Casimir bounds for V₈ as an 8-site fragment of the square lattice

All 8 sites are V⁴⁺ (s = 1/2). H = Σ J Sᵢ·Sⱼ over 9 bonds (model values, cm⁻¹):
J = 60 on 1–4, 2–3, 3–4, 3–6, 4–5, 4–7, 5–8, 6–7, 7–8
Bound E₀, the lowest of its 256 energies, by splitting H into solvable pieces.

Bounds are rounded outwards (lower ones down, upper ones up). Gaps, the slack and its shares come from the printed numbers.

If H is a sum of pieces, E₀ is at least the sum of their lowest eigenvalues. S(A) sums the spins on the sites A, so S(A)² = Σ s(s+1) + 2Σ Sᵢ·Sⱼ. Two such spins of sizes a and b, coupled to c (written a ⊗ b → c), have S(A)·S(B) = [c(c+1) − a(a+1) − b(b+1)]/2.

Minimizing each bond, E₀ ≥ −9×60×(1/2)×(1/2 + 1) = −405. That would need S₄·S(1,3,5,7) = −4×0.75 = −3, below its minimum −1.5.

A star is a site with some of its neighbours. A linear program shares the couplings among stars:
  60 S₃·S(2,4,6) ≥ −60×(1/2)×(3/2 + 1) = −75
  60 S₄·S(1,5,7) ≥ −60×(1/2)×(3/2 + 1) = −75
  60 S₈·S(5,7) ≥ −60×(1/2)×(1 + 1) = −60
  60 S₆·S₇ ≥ −60×(1/2)×(1/2 + 1) = −45
So E₀ ≥ −75 − 75 − 60 − 45 = −255. Bicliques such as S(3,7)·S(4,6) gain nothing.

Any state's mean energy bounds E₀ from above. A collinear state with 2, 4, 6, 8 down satisfies every bond and gives −9×15 = −135. In a coupled state Sᵢ acts as gᵢS(A) (projection theorem), with g = 1 at first. Joining A to B adds the energy K times the product S(A)·S(B), where K = Σ J gᵢgⱼ over the bonds between them:
  Align S(1,3) to 1: g = 1/2.
  Align S(2,4,6) to 3/2: g = 1/3.
  Align S(5,7) to 1: g = 1/2.
  S(5,7) with S₈, 1 ⊗ 1/2 → 1/2: product (0.75 − 2 − 0.75)/2 = −1, K = 2×60×(1/2) = 60, energy −60; g scales by (2 − 1)/0.75 = 4/3 and −1/3.
  S(2,4,6) with S(5,7,8), 3/2 ⊗ 1/2 → 1: product (2 − 3.75 − 0.75)/2 = −1.25, K = 3×60×(1/3)×(2/3) = 40, energy −50; g scales by (3.75 − 1.25)/2 = 5/4 and −1/4.
  S(1,3) with S(2,4…8), 1 ⊗ 1 → 0: product (0 − 2 − 2)/2 = −2, K = 4×60×(5/12)×(1/2) = 50, energy −100.
So E₀ ≤ −60 − 50 − 100 = −210, with S = 0.

method | certified E₀ | relative gap to −224.27
9 bonds | ≥ −405.00 | 81%
+ 22 stars | ≥ −255.00 | 14%
+ 2 bicliques | ≥ −255.00 | 14%
+ mixtures of S(A)², S(B)², S(A)·S(B) (0.2 s) | ≥ −255.00 | 14%
SDP, ⟨O†O⟩ ≥ 0 for O linear in the spins (28 moments, <0.1 s) | ≥ −405.01 | 81%
SDP, O quadratic (238 moments, <0.1 s) | ≥ −224.40 | 0.058%
collinear | ≤ −135.00 | 40%
coupled | ≤ −210.00 | 6.4%
diagonalization (blocks ≤ 28, <0.1 s) | −224.28 to −224.27 | 0

Uncertified ⟨Sᵢ·Sⱼ⟩ in the ground state (coupled state in brackets): −0.506 (−0.417) on 1–4, −0.562 (−0.417) on 2–3, −0.263 (−0.417) on 3–4, −0.353 (−0.417) on 3–6, −0.315 (−0.278) on 4–5, −0.311 (−0.278) on 4–7, −0.583 (−0.500) on 5–8, −0.497 (−0.278) on 6–7, −0.348 (−0.500) on 7–8. The last split's slack, −224.27 + 255 = 30.73, divides among its pieces by how far their means in that state (from unrounded correlations) exceed their minima:
piece | mean | minimum | share
60 S₆·S₇ | −29.8 | −45 | 49%
60 S₄·S(1,5,7) | −67.9 | −75 | 23%
60 S₃·S(2,4,6) | −70.7 | −75 | 14%
60 S₈·S(5,7) | −55.8 | −60 | 14%

Diagonalization finds S = 0 for the ground state. It puts other total spins, led by 1, above −205.57, so at least 18.7 cm⁻¹ higher.